Anticommutation bounds for Ising bonds with mixed axes in a field on a gyroelongated triangular pyramid

With Pauli matrices X, Y, Z on 7 sites, H is the sum of
XᵢXⱼ on i–j = 1–2, 1–3, 2–3
ZᵢZⱼ on i–j = 1–7, 2–7, 3–7
YᵢYⱼ on i–j = 1–4, 1–5, 2–5, 2–6, 3–4, 3–6, 4–5, 4–6, 5–6
−2Zᵢ on every site
Bound its lowest eigenvalue E₀.

Bounds, including those on the stars' eigenvalues, are rounded outwards (lower ones down, upper ones up). Percentages come from the printed bounds.

The 22 terms alone give E₀ ≥ −15×1 − 7×2 = −29. If strings P anticommute in pairs, (Σ cP)² = Σ c². Split H into such groups, and add up their minima:
  X₁X₂ + Y₂Y₅ − 2Z₂ ≥ −√6
  X₁X₃ + Y₁Y₅ − 2Z₁ ≥ −√6
  X₂X₃ + Y₃Y₆ − 2Z₃ ≥ −√6
  Z₁Z₇ + Y₁Y₄ ≥ −√2
  Z₂Z₇ + Y₂Y₆ ≥ −√2
  Z₃Z₇ + Y₃Y₄ ≥ −√2
  Y₄Y₅ − 2Z₅ ≥ −√5
  Y₄Y₆ − 2Z₄ ≥ −√5
  Y₅Y₆ − 2Z₆ ≥ −√5
  −2Z₇ ≥ −2
So E₀ ≥ −3×√6 − 3×√2 − 3×√5 − 2 ≥ −20.300.

Halving some terms between two groups does better:
  0.5X₁X₂ + Z₁Z₇ + Y₁Y₅ ≥ −1.5
  0.5X₁X₂ + Y₂Y₅ − 2Z₂ ≥ −√5.25
  0.5X₁X₃ + Y₁Y₄ − 2Z₁ ≥ −√5.25
  0.5X₁X₃ + Y₃Y₆ − 2Z₃ ≥ −√5.25
  0.5X₂X₃ + Z₂Z₇ + Y₂Y₆ ≥ −1.5
  0.5X₂X₃ + Z₃Z₇ + Y₃Y₄ ≥ −1.5
  Y₄Y₅ − 2Z₄ ≥ −√5
  Y₄Y₆ − 2Z₆ ≥ −√5
  Y₅Y₆ − 2Z₅ ≥ −√5
  −2Z₇ ≥ −2
So E₀ ≥ −3×1.5 − 3×√5.25 − 3×√5 − 2 ≥ −20.083.

Or split H into stars, each with the field on a site and half of each of its bonds. Their lowest eigenvalues are at least −2.873 for {1,2,3}, −2.829 for {4,5,6} and −3.5 for {7}, so E₀ ≥ −20.606.

From above, take a stabilizer state with Z₁ = Z₂ = Z₃ = Z₄ = Z₅ = Z₆ = +1 and Z₁Z₇ = −1. Then Z₂Z₇ = Z₁Z₇·Z₁·Z₂ = −1, Z₃Z₇ = Z₁Z₇·Z₁·Z₃ = −1 and Z₇ = Z₁Z₇·Z₁ = −1 (frustrated). The other 12 terms average 0, as each anticommutes with one of these (X₁X₂ with Z₁, X₁X₃ with Z₁, X₂X₃ with Z₂, Y₁Y₄ with Z₁, Y₁Y₅ with Z₁, Y₂Y₅ with Z₂, Y₂Y₆ with Z₂, Y₃Y₄ with Z₃, …). So E₀ ≤ −6×2 − 3×1 + 2 = −13.

Diagonalization certifies −13.97644 ≤ E₀ ≤ −13.97643. Relative to that upper bound, the groups are 44% off, the stars 47% and the stabilizer state 7.0%. A moment bound minimizes ⟨H⟩ requiring only ⟨O†O⟩ ≥ 0, for O in the span of 1 and:
  the 21 single Paulis (17 moments after symmetry): E₀ ≥ −14.911, 6.7% off
  the 22 terms, knowing only which anticommute (Lovász): E₀ ≥ −19.913, 42% off
  the terms, with their true products (41 moments): E₀ ≥ −14.256, 2.0% off
  + all strings on a site or bond (152 moments, 0.2 s): E₀ ≥ −13.97645, <0.001% off
  + products of touching terms (176 moments, 0.3 s): E₀ ≥ −13.97644, <0.001% off
  + products of any two terms (299 moments, 2 s): E₀ ≥ −13.97644, <0.001% off

Uncertified means of each type of term:
term | Lovász | last relaxation | a ground state
XX | −0.273 | −0.128 | −0.128
ZZ | −0.820 | −0.951 | −0.951
YY | −0.502 | −0.152 | −0.152
Z | 0.865 | 0.670 | 0.670